Raising a lower bound for paired electrons, a few operators at a time: 14 electrons in 9 orbitals of sulfur dioxide with its O1–S–O3 angle at 85°

Sulfur dioxide (O₂S, SMILES O=S=O, with its heavy atoms numbered from the left), with its O1–S–O3 angle set to 85°. It lies in the yz plane. Bond lengths in Å: O1–S, S–O3 1.43. We keep 14 electrons in 9 localized RHF/cc-pVDZ orbitals, and freeze the other 18. Filled in the mean field: 1 = σ(S–O3), 2 = sp(O1), 3 = sp(S), 4 = p(O1), 5 = p(O3), 6 = πx(O1–S), 7 = πx(S–O3). Empty: 8 = πx*(O1–S–O3), 9 = σ*(S–O3).

We keep only the states in which every orbital is empty or holds a pair (seniority zero), so that each orbital is a pseudospin. Let b_p remove the pair from orbital p, and n_p = b_p†b_p. Operators on different orbitals commute, b_p b_p = 0 and b_p b_p† = 1 − n_p. Then H = Σ ε_p n_p + Σ_(p<q) [V_pq n_p n_q + K_pq (b_p†b_q + b_q†b_p)], where ε is the energy of a pair, V the repulsion of two pairs and K the exchange integral. It is defined by these rounded values, in millihartree, and any others are zero.
ε1 = −13055, ε2 = −11820, ε3 = −9459, ε4 = −11518, ε5 = −11177, ε6 = −11192, ε7 = −10990, ε8 = −10258, ε9 = −10085
V12 = 1093, V13 = 1501, V14 = 1254, V15 = 2469, V16 = 1298, V17 = 2311, V18 = 1735, V19 = 2189, V23 = 986, V24 = 2621, V25 = 1065, V26 = 2269, V27 = 1053, V28 = 1492, V29 = 1167, V34 = 1128, V35 = 1128, V36 = 1254, V37 = 1254, V38 = 1483, V39 = 1536, V45 = 1187, V46 = 2326, V47 = 1166, V48 = 1578, V49 = 1277, V56 = 1166, V57 = 2326, V58 = 1578, V59 = 2033, V67 = 1185, V68 = 1454, V69 = 1344, V78 = 1454, V79 = 1939, V89 = 1625
K12 = 2, K13 = 14, K14 = 5, K15 = 66, K16 = 3, K17 = 68, K18 = 13, K19 = 143, K23 = 2, K24 = 112, K25 = 2, K26 = 81, K27 = 3, K28 = 36, K29 = 10, K34 = 3, K35 = 3, K36 = 16, K37 = 16, K38 = 58, K39 = 47, K45 = 4, K46 = 29, K47 = 2, K48 = 10, K49 = 28, K56 = 2, K57 = 29, K58 = 10, K59 = 26, K67 = 17, K68 = 108, K69 = 7, K78 = 108, K79 = 27, K89 = 23

E₀ is the lowest energy of this H for 7 pairs. Leaving out states can only raise the energy, so a lower bound for this H is not one for the whole active space. ⟨H⟩ is linear in the moments, the expectation values of normal-ordered products. As H is real, we can take the state to be real, so that a product and its adjoint have the same moment. Minimizing ⟨H⟩ over all values of the moments that meet a chosen set of necessary conditions is a semidefinite program, and gives a lower bound (the moment or sum-of-squares hierarchy, or bootstrap).

The conditions that we impose are:
- Products of occupations have the moments of some probability distribution over determinants with 7 pairs. Any other moment has the box bounds ±0.5.
- The square O†O has ⟨O†O⟩ ≥ 0 for every real combination O of the operators in a chosen basis, so that their moment matrix ⟨A†B⟩ is positive semidefinite. The basis can hold products of b, b† and n on up to two orbitals. The matrix has a block for each change in the number of pairs: b (with nb), b† (with nb†), b†b (with 1, n and nn), bb and b†b†. A moment enters the program when it first appears in H or in a condition, so a larger basis can bring new unknowns. So we test a candidate on the known part of its matrix, leaving out the operators whose products with it are new moments.

This H is small enough to diagonalize, so we do that first. To make a trial state, we take the main kets of the exact lowest state, and optimize and round their amplitudes. This trial state, which we don't normalize, gives an upper bound. Its kets list the orbitals that hold a pair.
ψ = 200|1 2 3 4 5 6 7⟩ − 26|1 2 3 4 5 6 8⟩ − 26|1 2 3 4 5 7 8⟩ − 12|2 3 4 5 6 7 9⟩ − 8|1 2 4 5 6 7 8⟩ − 4|1 2 4 5 6 7 9⟩ − 3|1 3 4 5 6 7 8⟩ − 3|1 2 3 4 5 6 9⟩ − 3|1 2 3 4 6 7 9⟩ − 3|1 2 3 5 6 7 9⟩ + 2|2 3 4 5 7 8 9⟩ + |2 3 4 5 6 8 9⟩
Its energy is U ≈ −47213.168, and its correlation energy, counted from its first ket, is 42. The orbitals hold 1.99, 2.00, 2.00, 2.00, 2.00, 1.97, 1.97, 0.07 and 0.01 electrons, each rounded separately. By the gap we mean U minus the lower bound, and by a gain or loss a rise or fall of the lower bound. We also use E₀ to judge our progress and decide when to stop.

We start with an empty basis. The bound is then −48304.

At each step we look for single operators or small groups that would rule out the current minimizer, and shortlist them, mainly by cheap estimates that use ψ. We try each candidate by solving again, and keep the one that raises the bound most per operator. Those that we show or work through are picked afterwards: the winner, and a sample that favours large gains and violations. Choices are made before rounding, and ties or very near ties are broken arbitrarily. Gains, losses and computed bounds follow from the rounded gaps, so a very small gain or loss shows as zero. Moments, matrix entries, weights and other diagnostics are each rounded from unrounded values, so they can disagree in the last digits, or show as zero when small. Numbers are computed in floating point unless they are called proved. Proved bounds are rounded outwards, and the windows between them come from the printed numbers, as do percentages. By the minimizer we mean the optimal moments, taken near their analytic centre if they aren't unique.

In tables, O combines the new operators, and perhaps some already in the basis, so that its square has a negative average at the minimizer.

Steps 1 to 6, showing only what we keep:
step | gap | add | O | ⟨O†O⟩ | in ψ | gain
1 | 1091 | n1, b1†b9 | b1†b9 + 0.4 n1 | −0.24 | 0.12 | 134
2 | 957 | b1†b7 | b1†b7 + 0.4 n1 | −0.24 | 0.16 | 59
3 | 898 | b2†, b4† | b2† + b4† | −1.0 | <0.01 | 112
4 | 786 | b6†, b8† | b2† + b6† + 0.6 b8† | −1.8 | 0.20 | 247
5 | 539 | b7† | b4† + b7† | −1.0 | 0.02 | 116
6 | 423 | b3†, b5†, b9† | b3† + b4† + b5† + 0.6 b9† | −4.4 | 0.30 | 290

The dual solution is a certificate: it writes ⟨H⟩ as the bound plus nonnegative terms, such as weighted squares. A term's slack is its value in ψ, so the slacks add up to the gap and show where the bound, or ψ, falls short. In a tight certificate, an operator's square can therefore have a large weight only if the operator nearly annihilates ψ. A certificate's split into squares isn't unique, so squares that we quote in different places can come from different splits.

Step 7. The gap is 133.1. We try 31 candidates, and show 7.
The off-diagonal moments that lower the minimizer's energy most, relative to ψ, are ⟨b1†b5⟩ = −0.5 (0.00 in ψ; coefficient 132 in ⟨H⟩, counting every term with this moment), ⟨b8†b9⟩ = −0.5 (0.00 in ψ; coefficient 46 in ⟨H⟩), ⟨b1†b3⟩ = −0.5 (0.00 in ψ; coefficient 28 in ⟨H⟩) and ⟨b1†b8⟩ = −0.5 (0.00 in ψ; coefficient 26 in ⟨H⟩).
add | O | ⟨O†O⟩ | in ψ | gain
b1†b5 | b1†b5 + 0.4 n1 | −0.23 | 0.16 | 51.7
n4n7 | b1†b7 + 0.7 n1 − 0.7 n4n7 | −0.11 | 0.015 | 9.6
b8, b9 | b8 + b9 | −1.0 | 0.04 | 15.5
b1† | b1† + b2† | −1.0 | <0.01 | 114.6
n2b1† | b2† + n2b1† | −1.0 | <0.01 | 2.0
n4b1† | b4† + n4b1† | −1.0 | 0.01 | 5.0
n8b9†, n9b8† | n8b9† + n9b8† | −1.0 | 0.04 | 16.0
We keep b1†. To see why b1† and b9† go together, note that b1†|2 3 4 5 6 7 9⟩ = b9†|1 2 3 4 5 6 7⟩. These kets have amplitudes −12 and 200 in ψ, so they cancel in b1† + 0.06 b9†. Its square averages to 0.000019 in ψ, against 0.0036 for b1† alone. The new certificate has b1† in the square of b1† + 0.07 b9† + 0.04 b7† + 0.03 b5† + …, with weight 1943, and its cross terms with b1† supply all of the coefficient 132 of ⟨b1†b5⟩ in ⟨H⟩.

Step 8. The gap is 18.48. We try 16 candidates, and show 7.
Slack in each block or other part of the certificate, leaving out any that rounds to zero: box bounds 16.0, determinants 1.3, b† 1.2.
(a) The minimizer has ⟨b8†b9⟩ = −0.5 (0.00 in ψ; coefficient 46 in ⟨H⟩), ⟨n8⟩ = 0.03 and ⟨n8n9⟩ = 0.00. For O = n8b9† + 0.4 b8†,
⟨O†O⟩ = [⟨n8⟩ − ⟨n8n9⟩] + 0.16[1 − ⟨n8⟩] + 0.8⟨b8†b9⟩ = 0.03 + 0.16 − 0.40 = −0.21, against 0.19 in ψ.
Adding n8b9† would bring in 7 new moments, and constrain ⟨b8†b9⟩, whose box-bound term has slack 16.0. It gains 9.92.
(b) The minimizer has ⟨n9⟩ = 0.00. For O = n9b8† + 0.4 b9†,
⟨O†O⟩ = [⟨n9⟩ − ⟨n8n9⟩] + 0.16[1 − ⟨n9⟩] + 0.8⟨b8†b9⟩ = 0.00 + 0.16 − 0.40 = −0.24, against 0.17 in ψ.
Adding n9b8† would bring in 7 new moments, and constrain ⟨b8†b9⟩, whose box-bound term has slack 16.0. It gains 14.49.
Gains from other candidates: the constant, b9†b8 and n9 → 15.50; n8 and b8†b9 → 15.82; b9†b8 and n9 → 15.50; b8 and b9 → 15.48; n8b9† and n9b8† → 15.82.
We keep n9b8†.

Step 9. The gap is 3.99. We try 17 candidates, and show 8.
Terms with most slack, taking at most one from each block: the square of n9b8† + 0.92 b3† + 0.62 b4† + 0.59 b1† + … with weight 166 has 3.1.
(a) The minimizer has ⟨b8†b9⟩ = −0.065 (0.00 in ψ; coefficient 46 in ⟨H⟩), ⟨n8⟩ = 0.04, ⟨n9⟩ = 0.00 and ⟨n8n9⟩ = 0. For O = b8†b9 + 0.8 n8,
⟨O†O⟩ = [⟨n9⟩ − ⟨n8n9⟩] + 0.64⟨n8⟩ + 1.6⟨b8†b9⟩ = 0.000 + 0.026 − 0.104 = −0.078, against 0.031 in ψ.
Adding n8 and b8†b9 would bring in 4 new moments. They gain 1.33, though neither helps alone.
(b) The minimizer has ⟨b3†b9⟩ = −0.033 (−0.019 in ψ; coefficient 94 in ⟨H⟩), ⟨n9⟩ = 0.0043 (0.00461 in ψ) and ⟨n3n9⟩ = 0.0043. For O = n9b3† + 0.03 b9†,
⟨O†O⟩ = [⟨n9⟩ − ⟨n3n9⟩] + 0.0009[1 − ⟨n9⟩] + 0.06⟨b3†b9⟩ = 0.00000 + 0.00090 − 0.00198 = −0.00108, against 0.00013 in ψ.
Adding n9b3† would bring in 6 new moments. It gains 0.07.
(c) The minimizer has ⟨n8n9⟩ = 0. For O = n9b8† + 0.8 n8b9†,
⟨O†O⟩ = [⟨n9⟩ − ⟨n8n9⟩] + 0.64[⟨n8⟩ − ⟨n8n9⟩] + 1.6⟨b8†b9⟩ = 0.004 + 0.026 − 0.104 = −0.074, against 0.031 in ψ.
Adding n8b9† would bring in 7 new moments. It gains 1.33.
Gains from other candidates: b9†b7, b9†b8 and n9 → 1.24; b9†b8 and n9 → 1.03; b8 and b9 → 1.01; n1b8† → 0.73; n8b1† → 0.63.
We keep n8b9†.

Step 10. The gap is 2.658. We try 23 candidates, and show 9.
Slack by part: determinants 0.59, b†b 0.01, b† 2.06.
Terms with most slack: the square of b3† + 0.68 b4† + 0.59 b7† + 0.47 b5† + … with weight 334 has 1.3.
(a) The minimizer has ⟨n8⟩ = 0.039 (0.034 in ψ). For A = b3†, B = n8b3† and C = b9†,
⟨A†A⟩ = 1 − ⟨n3⟩ = 0.0030
⟨A†B⟩ = ⟨n8⟩ − ⟨n3n8⟩ = 0.00297, ⟨B†B⟩ = ⟨n8⟩ − ⟨n3n8⟩ = 0.0030
⟨A†C⟩ = ⟨b3†b9⟩ = −0.035, ⟨B†C⟩ = ⟨n8b3†b9⟩ = −0.001, ⟨C†C⟩ = 1 − ⟨n9⟩ = 1.00
So O = A − 0.8B + 0.03C has ⟨O†O⟩ = −0.0010, against 0.00019 in ψ.
Adding n8b3† would bring in 6 new moments. It gains 0.535.
(b) The minimizer has ⟨n6n9⟩ = 0.0006 (0.005 in ψ), ⟨n6⟩ = 0.9832, ⟨n8⟩ = 0.04, ⟨n9⟩ = 0.0040, ⟨b6†b8⟩ = −0.127 and ⟨n9b6†b8⟩ = 0.000. For O = b6† − 0.6 n9b6† + 0.13 b8†,
⟨O†O⟩ = [1 − ⟨n6⟩] + 0.36[⟨n9⟩ − ⟨n6n9⟩] + 0.0169[1 − ⟨n8⟩] − 1.2[⟨n9⟩ − ⟨n6n9⟩] + 0.26⟨b6†b8⟩ − 0.156⟨n9b6†b8⟩ = 0.0168 + 0.0012 + 0.0162 − 0.0041 − 0.0330 + 0.0000 = −0.0029, against 0.00003 in ψ.
Adding n9b6† would bring in 6 new moments. It gains 0.039. The new minimizer satisfies this square mainly by moving ⟨n6n9⟩ from 0.0006 to 0.0038.
(c) The minimizer has ⟨n1b7†b9⟩ = −0.026 (−0.014 in ψ; coefficient 0 in ⟨H⟩) and ⟨n9⟩ = 0.0040 (0.0046 in ψ). For A = b7†b9 and B = n1,
⟨A†A⟩ = ⟨n9⟩ − ⟨n7n9⟩ = 0
⟨A†B⟩ = ⟨n1b7†b9⟩ = −0.026, ⟨B†B⟩ = ⟨n1⟩ = 1.00
So O = A + 0.03B has ⟨O†O⟩ = −0.00066, against 0.00027 in ψ.
Adding b7†b9 would bring in the new moment ⟨n9b1†b7⟩. It gains 0.122.
Gains from other candidates: b8†b1, n8 and b8†b9 → 0.566; b8†b1 and b8†b9 → 0.266; n8b1† → 0.247; n9b2† → 0.005; n8b4† → 0.480; n8b7† → 0.123.
We keep n8b3†. The new certificate has n8b3† in the square of n8b3† − 0.61 b3† + 0.03 n8b9† + 0.017 b8† + …, with weight 3223, and its cross terms with n8b3† supply 107 of the coefficient 116 of ⟨b3†b8⟩ in ⟨H⟩.

Step 11. The gap is 2.123. We try 24 candidates, and show 10.
(a) The minimizer has ⟨n8⟩ = 0.038 (0.034 in ψ) and ⟨b4†b9⟩ = −0.033 (−0.014 in ψ; coefficient 56 in ⟨H⟩). For A = b4†, B = n8b4† and C = b9†,
⟨A†A⟩ = 1 − ⟨n4⟩ = 0.0011
⟨A†B⟩ = ⟨n8⟩ − ⟨n4n8⟩ = 0.00114, ⟨B†B⟩ = ⟨n8⟩ − ⟨n4n8⟩ = 0.0011
⟨A†C⟩ = ⟨b4†b9⟩ = −0.033, ⟨B†C⟩ = ⟨n8b4†b9⟩ = −0.001, ⟨C†C⟩ = 1 − ⟨n9⟩ = 1.00
So O = A − 0.6B + 0.03C has ⟨O†O⟩ = −0.00092, against 0.00025 in ψ.
Adding n8b4† would bring in 5 new moments. It gains 0.489.
(b) The minimizer has ⟨b4†b9⟩ = −0.033 (−0.014 in ψ; coefficient 56 in ⟨H⟩), ⟨n9⟩ = 0.0045 and ⟨n4n9⟩ = 0.0045. For O = n9b4† + 0.03 b9†,
⟨O†O⟩ = [⟨n9⟩ − ⟨n4n9⟩] + 0.0009[1 − ⟨n9⟩] + 0.06⟨b4†b9⟩ = 0.00000 + 0.00090 − 0.00198 = −0.00108, against 0.00025 in ψ.
Adding n9b4† would bring in 7 new moments. It gains 0.025.
(c) The minimizer has ⟨n8⟩ = 0.0384 (0.034 in ψ), ⟨n1⟩ = 0.9960, ⟨n1n8⟩ = 0.0344, ⟨b1†b9⟩ = −0.063 and ⟨n8b1†b9⟩ = −0.002. For O = b1† − 0.6 n8b1† + 0.06 b9†,
⟨O†O⟩ = [1 − ⟨n1⟩] + 0.36[⟨n8⟩ − ⟨n1n8⟩] + 0.0036[1 − ⟨n9⟩] − 1.2[⟨n8⟩ − ⟨n1n8⟩] + 0.12⟨b1†b9⟩ − 0.072⟨n8b1†b9⟩ = 0.0040 + 0.0014 + 0.0036 − 0.0048 − 0.0076 + 0.0001 = −0.0033, against 0.00005 in ψ.
Adding n8b1† would bring in 5 new moments. It gains 0.299.
Gains from other candidates: b7†b9 → 0.138; b8†b1, n8 and b8†b9 → 0.547; n8b5† → 0.140; n9b5† → 0.033; n9b6† → 0.076; n9b7† → 0.142; b1†b8† and b8†b9† → 0.299.
We keep n8b4†.

Step 12. The gap is 1.634. We try 25 candidates, and show 9.
Slack by part: determinants 0.29, b†b 0.01, b† 1.33.
Terms with most slack: the square of b7† + 0.78 b1† + 0.78 n9b8† + 0.7 b5† + … with weight 115 has 0.86.
(a) The minimizer has ⟨n8⟩ = 0.0374 (0.0344 in ψ), ⟨n1⟩ = 0.9960, ⟨n9⟩ = 0.00, ⟨n1n8⟩ = 0.0335, ⟨b1†b9⟩ = −0.063 and ⟨n8b1†b9⟩ = −0.002. For O = b1† − 0.6 n8b1† + 0.06 b9†,
⟨O†O⟩ = [1 − ⟨n1⟩] + 0.36[⟨n8⟩ − ⟨n1n8⟩] + 0.0036[1 − ⟨n9⟩] − 1.2[⟨n8⟩ − ⟨n1n8⟩] + 0.12⟨b1†b9⟩ − 0.072⟨n8b1†b9⟩ = 0.0040 + 0.0014 + 0.0036 − 0.0047 − 0.0076 + 0.0001 = −0.0032, against 0.00005 in ψ.
Adding n8b1† would bring in 4 new moments. It gains 0.316.
(b) The minimizer has ⟨n8n9⟩ = 0.004 (0.000 in ψ). For A = b8†b9 and B = b8†b1,
⟨A†A⟩ = ⟨n9⟩ − ⟨n8n9⟩ = 0.0007
⟨A†B⟩ = ⟨b1†b9⟩ − ⟨n8b1†b9⟩ = −0.061, ⟨B†B⟩ = ⟨n1⟩ − ⟨n1n8⟩ = 0.96
So O = A + 0.06B has ⟨O†O⟩ = −0.0032, against 0.0010 in ψ.
Adding b8†b1 and b8†b9 would bring in the new moments ⟨n1b8†b9⟩ and ⟨b1†b9†b7b8⟩. They gain 0.258, though neither helps alone.
Gains from other candidates: b8†b1, b8†b3 and b8†b9 → 0.294; n9b2† → 0.005; n8b5† → 0.147; n9b5† → 0.034; n9b6† → 0.139; n8b7† → 0.150; b1†b8† and b8†b9† → 0.316.
We keep n8b1†.

Step 13. The gap is 1.318. We try 24 candidates, and show 8.
Off the diagonal, the energy is lowered most by ⟨b7†b8⟩ = −0.1285 (−0.1252 in ψ; coefficient 216 in ⟨H⟩), ⟨b8†b9⟩ = −0.012 (0.003 in ψ; coefficient 46 in ⟨H⟩), ⟨b7†b9⟩ = −0.026 (−0.014 in ψ; coefficient 54 in ⟨H⟩) and ⟨b5†b9⟩ = −0.026 (−0.014 in ψ; coefficient 52 in ⟨H⟩).
add | O | ⟨O†O⟩ | in ψ | gain
b7†b9 | b7†b9 + 0.03 n1 | −0.00065 | 0.00027 | 0.137
b7, b8, b9 | b9 + 0.6 b8 + 0.1 b7 | −0.0079 | 0.012 | 0.220
n1b8† | n8b1† − 0.6 n9b8† + 0.5 b8† − 0.5 n1b8† | −0.00053 | 0.00061 | 0.148
n8b5† | b5† − 0.6 n8b5† + 0.03 b9† | −0.00052 | 0.00025 | 0.168
n9b5† | n9b5† + 0.03 b9† | −0.00067 | 0.00025 | 0.038
n8b7† | b7† − n8b7† + 0.03 b9† | −0.00069 | 0.00025 | 0.173
n9b7† | n9b7† + 0.03 b9† | −0.00065 | 0.00027 | 0.154
b3†b8†, b7†b8† | b7†b8† − 0.7 b3†b8† | −0.00059 | 0.000001 | 0.173
We keep n8b7†.

Step 14. The gap is 1.145. We try 20 candidates, and show 8.
(a) The minimizer has ⟨b5†b9⟩ = −0.026 (−0.014 in ψ; coefficient 52 in ⟨H⟩) and ⟨n5n9⟩ = 0.00467 (0.00440 in ψ). For A = n9b5† and B = b9†,
⟨A†A⟩ = ⟨n9⟩ − ⟨n5n9⟩ = 0
⟨A†B⟩ = ⟨b5†b9⟩ = −0.026, ⟨B†B⟩ = 1 − ⟨n9⟩ = 1.00
So O = A + 0.03B has ⟨O†O⟩ = −0.00066, against 0.00025 in ψ.
Adding n9b5† would bring in 10 new moments. It gains 0.040.
(b) The minimizer has ⟨n8⟩ = 0.0370 (0.0344 in ψ) and ⟨b5†b9⟩ = −0.026 (−0.014 in ψ; coefficient 52 in ⟨H⟩). For A = b5†, B = n8b5† and C = b9†,
⟨A†A⟩ = 1 − ⟨n5⟩ = 0.00075
⟨A†B⟩ = ⟨n8⟩ − ⟨n5n8⟩ = 0.00075, ⟨B†B⟩ = ⟨n8⟩ − ⟨n5n8⟩ = 0.0007
⟨A†C⟩ = ⟨b5†b9⟩ = −0.026, ⟨B†C⟩ = ⟨n8b5†b9⟩ = −0.001, ⟨C†C⟩ = 1 − ⟨n9⟩ = 1.00
So O = A − 0.6B + 0.03C has ⟨O†O⟩ = −0.00052, against 0.00025 in ψ.
Adding n8b5† would bring in the new moments ⟨n8b2†b5⟩ and ⟨n8b5†b6⟩. It gains 0.172.
(c) The minimizer has ⟨b8†b9⟩ = −0.013 (0.003 in ψ; coefficient 46 in ⟨H⟩). For A = n9, B = b9†b8 and C = b9†b7,
⟨A†A⟩ = ⟨n9⟩ = 0.0047
⟨A†B⟩ = ⟨b8†b9⟩ = −0.0129, ⟨B†B⟩ = ⟨n8⟩ − ⟨n8n9⟩ = 0.037
⟨A†C⟩ = ⟨b7†b9⟩ = −0.018, ⟨B†C⟩ = ⟨b7†b8⟩ − ⟨n9b7†b8⟩ = −0.128, ⟨C†C⟩ = ⟨n7⟩ − ⟨n7n9⟩ = 0.98
So O = A + 0.6B + 0.1C has ⟨O†O⟩ = −0.0066, against 0.012 in ψ.
Adding b9†b7, b9†b8 and n9 would bring in 4 new moments. They gain 0.182, and separately they gain 0.000, 0.000 and 0.000.
Gains from other candidates: n5 and b5†b9 → 0.040; b9†b1, b9†b8 and n9 → 0.196; n1b8† → 0.129; n9b4† → 0.001; b3†b8† and b5†b8† → 0.172.
We keep n8b5†.

Step 15. The gap is 0.973. We try 19 candidates, and show 7.
Slack by part: determinants 0.01, b†b 0.01, b† 0.95.
add | O | ⟨O†O⟩ | in ψ | gain
b9†b6, b9†b8, n9 | n9 + 0.6 b9†b8 + 0.1 b9†b6 | −0.0044 | 0.015 | 0.124
b9†b7, b9†b8, n9 | n9 + 0.6 b9†b8 + 0.1 b9†b7 | −0.0071 | 0.012 | 0.189
n9b1, n9b8 | n9b8 − 0.5 n9b1 | −0.00037 | 0.00045 | 0.049
n1b8† | n8b1† + 0.4 b8† − 0.4 n1b8† − 0.4 n9b8† | −0.00031 | 0.00034 | 0.118
n9b2† | b2† − 0.7 n9b2† + 0.01 b8† | −0.00010 | 0.000024 | 0.004
n9b6† | n9b6† − 0.05 n8b9† + 0.01 b9† | −0.00010 | 0.00025 | 0.003
b1b9, b8b9 | b8b9 − 0.5 b1b9 | −0.00037 | 0.00045 | 0.049
We keep n1b8†. The new certificate has n1b8† in the square of n8b1† + 0.29 b8† − 0.29 n9b8† − 0.29 n1b8†, with weight 583.

Step 16. The gap is 0.855. We try 28 candidates, and show 9.
Terms with most slack: the square of n8b1† + 0.97 n8b3† + 0.71 n8b7† + 0.54 n8b4† + … with weight 177 has 0.56.
(a) The minimizer has ⟨b8†b9⟩ = −0.011 (0.003 in ψ; coefficient 46 in ⟨H⟩). For A = b1†b8 and B = b1†b9,
⟨A†A⟩ = ⟨n8⟩ − ⟨n1n8⟩ = 0.0001
⟨A†B⟩ = ⟨b8†b9⟩ − ⟨n1b8†b9⟩ = −0.0049, ⟨B†B⟩ = ⟨n9⟩ − ⟨n1n9⟩ = 0.004
So O = A + 0.7B has ⟨O†O⟩ = −0.0048, against 0.0019 in ψ.
Adding b1†b8 gains 0.079.
(b) The minimizer has ⟨b8†b9⟩ = −0.0113 (0.003 in ψ; coefficient 46 in ⟨H⟩), ⟨n1⟩ = 0.9964, ⟨n9⟩ = 0.0050, ⟨n1n9⟩ = 0.0014, ⟨n8n9⟩ = 0.0001 and ⟨n1b8†b9⟩ = −0.0064. For O = b9† − n1b9† + 0.7 n9b8†,
⟨O†O⟩ = [1 − ⟨n9⟩] + [⟨n1⟩ − ⟨n1n9⟩] + 0.49[⟨n9⟩ − ⟨n8n9⟩] − 2[⟨n1⟩ − ⟨n1n9⟩] + 1.4⟨b8†b9⟩ − 1.4⟨n1b8†b9⟩ = 0.9950 + 0.9950 + 0.0024 − 1.9900 − 0.0158 + 0.0090 = −0.0044, against 0.0022 in ψ.
Adding n1b9† would bring in 9 new moments. It gains 0.074.
(c) For A = n1b2†, B = b2† and C = n1b8†,
⟨A†A⟩ = ⟨n1⟩ − ⟨n1n2⟩ = 0.00010
⟨A†B⟩ = ⟨n1⟩ − ⟨n1n2⟩ = 0.00010, ⟨B†B⟩ = 1 − ⟨n2⟩ = 0.00019
⟨A†C⟩ = ⟨n1b2†b8⟩ = −0.0130, ⟨B†C⟩ = ⟨n1b2†b8⟩ = −0.0130, ⟨C†C⟩ = ⟨n1⟩ − ⟨n1n8⟩ = 0.96
So O = A + 0.6B + 0.02C has ⟨O†O⟩ = −0.00016, against 0.000016 in ψ.
Adding n1b2† would bring in 12 new moments. It gains 0.002.
Gains from other candidates: b7, b8 and n1b9 → 0.117; b8, n1b7 and n1b9 → 0.117; n9b6† → 0.003; b1b7, b1b8 and b1b9 → 0.117; b1†b8† and b1†b9† → 0.073; b1†b8†, b1†b9† and b8†b9† → 0.080.
We keep b1†b8.

Steps 17 to 19, showing only what we keep:
step | gap | add | O | ⟨O†O⟩ | in ψ | gain
17 | 0.776 | b1b7, b1b8, b1b9 | b1b9 + 0.4 b1b8 + 0.08 b1b7 | −0.0036 | 0.0046 | 0.156
18 | 0.620 | n8b6† | (no short one found with round coefficients and a sizeable violation) | – | – | 0.019
19 | 0.601 | n1b7† | n8b7† + 0.9 b7† − 0.9 n1b7† + 0.135 b8† | −0.000088 | 0.000045 | 0.018

With 26 operators added, the bound is −47213.751 and the gap is 0.583. We stop here to keep the program small.

A cheaper search takes the candidate with the highest score per operator at each step, without trying the others. Let −v be the lowest eigenvalue that the candidate's block would have at the minimizer, and s the average in ψ of that eigenvector's square. From the same start, each score picks up to 13 operators, and stops sooner if it finds no candidate that fits. These are its picks, and the gap after each:
By the violation v: b1†, b3† and b7† → 993; b2† → 986; b4† → 864; b5† → 760; b6† → 612; b8† → 300; b9† → 19.61; n8b9† and n9b8† → 3.78; n9b1† → 2.658; n8b1† → 2.411.
By the relative violation v/(v + s): b2† and b4† → 979; n2b5† → 977; b5† → 973; b3† → 965; n2b1† → 963; b1† → 878; b6† → 747; n4b7† → 745; n5b7† → 716; n2b7† → 713; n1b7† → 645; n3b7† → 629.
By their product v²/(v + s): b3†, b4† and b7† → 1070; b5† → 1034; b2† → 915; b1† → 760; b6† → 612; b8† → 300; b9† → 19.61; n8b9† and n9b8† → 3.78; n9b1† → 2.658; n8b1† → 2.411.
The search above left 3.99 after 13 operators.

The sum-of-squares certificate for the conditions that we chose, rounded to rational numbers and verified in exact arithmetic, proves E₀ ≥ −47213.751. These are some of its main squares:
weight | operator | slack
4014 | n8b1† − 0.52 b1† + 0.06 n8b9† − 0.06 n1b7† + … | 0.02
3284 | n8b3† − 0.61 b3† + 0.03 n8b9† + … | 0.04
2989 | b7† − 0.63 n1b7† − 0.62 n8b7† + 0.09 b1† + … | 0.01
2676 | n8b4† − 0.71 b4† + … | 0.02
2463 | n8b6† − 0.68 b6† + 0.04 b8† + … | 0.02
1918 | n8b5† − 0.59 b5† + … | 0.03

With the trial state, we have proved −47213.751 ≤ E₀ ≤ −47213.168, a window of 0.583, or 1.4% of ψ's correlation energy. Our earlier diagonalization gave E₀ ≈ −47213.457, so the lower bound is off by 0.294 and the upper by 0.289.